Ground-state bootstrap of an anharmonic well in a magnetic field

A spinless particle of unit mass and charge moves in ℝ², with ħ = 1, in a uniform field B = 4 across the plane. H = ½(p − A)² + V, with A = ½B(−y, x) and
  V = x² + 0.5x⁴ + 2y² + 0.5y⁴ − 0.25x²y² − 2y³.
Bound the ground energy E₀ on both sides.

Bounds, including those on V and trial energies, are rounded outwards (lower ones down, upper ones up). Widths, growth factors and percentages come from the printed numbers, and keep two significant digits.

Expanded,
  H = 0.5p_x² + 0.5p_y² − 2xp_y + 2yp_x + 0.5x⁴ − 0.25x²y² + 0.5y⁴ − 2y³ + 3x² + 4y².
Means are averaged over the symmetry x → −x with complex conjugation. The equations of motion are
  i[H, x] = p_x + 2y
  i[H, y] = p_y − 2x
  i[H, p_x] = 2p_y − 2x³ + 0.5xy² − 6x
  i[H, p_y] = −2p_x + 0.5x²y − 2y³ + 6y² − 8y
and stationarity gives
  O = x: ⟨p_x⟩ + 2⟨y⟩ = 0
  O = p_y: −2⟨p_x⟩ + 0.5⟨x²y⟩ − 2⟨y³⟩ + 6⟨y²⟩ − 8⟨y⟩ = 0
  O = xy: ⟨xp_y⟩ + ⟨yp_x⟩ − 2⟨x²⟩ + 2⟨y²⟩ = 0
  O = xp_x: ⟨p_x²⟩ + 2⟨xp_y⟩ + 2⟨yp_x⟩ − 2⟨x⁴⟩ + 0.5⟨x²y²⟩ − 6⟨x²⟩ = 0
  O = yp_y: ⟨p_y²⟩ − 2⟨xp_y⟩ − 2⟨yp_x⟩ + 0.5⟨x²y²⟩ − 2⟨y⁴⟩ + 6⟨y³⟩ − 8⟨y²⟩ = 0
No operator lowers the ground energy, so ⟨O†[H, O]⟩ ≥ 0:
  O = x − iy: −⟨xp_y⟩ + ⟨yp_x⟩ + 2⟨x²⟩ + 2⟨y²⟩ + 1 ≥ 0
  O = p_x + ip_y: −2⟨p_x²⟩ − 2⟨p_y²⟩ + 2⟨x³p_y⟩ + 0.5⟨x²yp_x⟩ − 0.5⟨xy²p_y⟩ − 2⟨y³p_x⟩ + 6⟨y²p_x⟩ + 6⟨xp_y⟩ − 8⟨yp_x⟩ + 2.75⟨x²⟩ + 2.75⟨y²⟩ − 6⟨y⟩ + 7 ≥ 0
  O = p_x − ip_y: 2⟨p_x²⟩ + 2⟨p_y²⟩ − 2⟨x³p_y⟩ − 0.5⟨x²yp_x⟩ + 0.5⟨xy²p_y⟩ + 2⟨y³p_x⟩ − 6⟨y²p_x⟩ − 6⟨xp_y⟩ + 8⟨yp_x⟩ + 2.75⟨x²⟩ + 2.75⟨y²⟩ − 6⟨y⟩ + 7 ≥ 0
  O = p_x − ix: −⟨p_x²⟩ + 2⟨xp_y⟩ − 2⟨yp_x⟩ − 2⟨x⁴⟩ + 0.5⟨x²y²⟩ − 3⟨x²⟩ − 0.25⟨y²⟩ + 3.5 ≥ 0
  O = p_y − iy: −⟨p_y²⟩ + 2⟨xp_y⟩ − 2⟨yp_x⟩ + 0.5⟨x²y²⟩ − 2⟨y⁴⟩ + 6⟨y³⟩ − 0.25⟨x²⟩ − 5⟨y²⟩ − 6⟨y⟩ + 4.5 ≥ 0
Products of x and p are Weyl-ordered.

The lowest Landau level and V ≥ −0.001, which a sum of squares proves, give E₀ ≥ 1.999. With mixed moments, H equals 1.97 + v†Gv, where the positive pivots of G's Gaussian elimination show that it is a sum of squares:
  v = (ip_y, p_x, y², x², y, ix, 1), G = [0.5, 0.463, 0.036, −0.183, 0.948, −1, −0.0741; 0.463, 0.5, 0, 0, 1, −1.13, 0; 0.036, 0, 0.5, −0.125, −1, 0.024, −0.068; −0.183, 0, −0.125, 0.5, 0, −0.122, 0.199; 0.948, 1, −1, 0, 4.136, −2.25, 0.036; −1, −1.13, 0.024, −0.122, −2.25, 2.602, −0.049; −0.0741, 0, −0.068, 0.199, 0.036, −0.049, 0.108], pivots ≈ 0.50, 0.071, 0.48, 0.028, 0.0023, 0.0096, 0.023
So E₀ ≥ 1.97.

By themselves, squares O†O with O above weight 2 add nothing, since their leading terms can't cancel. They count in the rows that impose both ⟨O†O⟩ ≥ 0 and ⟨O†[H, O]⟩ ≥ 0. The weights are 1 for x and y and 2 for each momentum. The table has the least and greatest ⟨H⟩ that the constraints allow, for all O up to a weight, from exactly checked semidefinite duals. The width between them is relative to E₀ − min V ≈ 2.40.

constraints | free moments | lower | upper | width | seconds
squares only | 16 | 2.06 | none | — | 0.02
both, weight 2 | 13 | 2.06 | 2.60 | 0.23 | 0.04
both, weight 3 | 27 | 2.379 | 2.54 | 0.067 | 0.1
both, weight 4 | 43 | 2.39820 | 2.436 | 0.016 | 0.5
both, weight 5 | 70 | 2.3984888 | 2.39881 | 1.3×10⁻⁴ | 3
both, weight 6 | 99 | 2.39849144 | 2.39849166 | 9.2×10⁻⁸ | 15

A trial state with 46 oscillator states a mode gives E₀ ≤ 2.39849148. With constraints left out at weight 5, each bound's distance from the opposite end of the best interval, [2.39849144, 2.39849148], grows by the factor in brackets:

restriction | lower | upper
momenta appear in no product | 2.323 (×28000) | 2.55 (×480)
no product of two momenta | 2.39803 (×170) | 2.455 (×180)
no O above weight 2 mixes variables | 2.3939 (×1700) | 2.498 (×310)
⟨O†[H, O]⟩ ≥ 0 only to weight 4, stationarity kept | 2.39820 (×110) | 2.436 (×120)
⟨O†O⟩ only to weight 4 | 2.398466 (×9.5) | 2.4027 (×13)

With ⟨H⟩ at most the trial state's energy, the constraints bound other means, beside uncertified values.

mean of | certified at weight 5 | an optimum with squares only
L = xp_y − yp_x | [5.4458, 5.4477] | 3.56
x² + y² | [3.15091, 3.15179] | 2.26
y | [1.61997, 1.62036] | 1.02
x² − y² | [−2.74740, −2.74660] | −1.95
(x² + y²)² | [13.0193, 13.0236] | 9.74

The trial states (x + iy)ᵐ exp(−(x² + y²)/4v) have energies
  m = 0: 0.25/v + 7v + 2.75v² ≤ 2.738 at v = 0.18
  m = 1: 0.5/v − 2 + 14v + 8.25v² ≤ 3.560 at v = 0.17
At B = 0, weight 5 and a trial state put the ground energy in [1.265186, 1.265189], so the diamagnetic shift is in [1.13330244, 1.13330548]. Keeping the zero-field state adds B²⟨x² + y²⟩/8 ≈ 5.05, which is 350% above the shift's upper bound. In other fields, at weight 5:

B | E₀ | ⟨xp_y − yp_x⟩
2 | [1.620755, 1.620796] | [1.9333, 1.9340]
6 | [3.2844, 3.2876] | [9.93, 10.20]
8 | [4.213, 4.273] | [7.1, 14.5]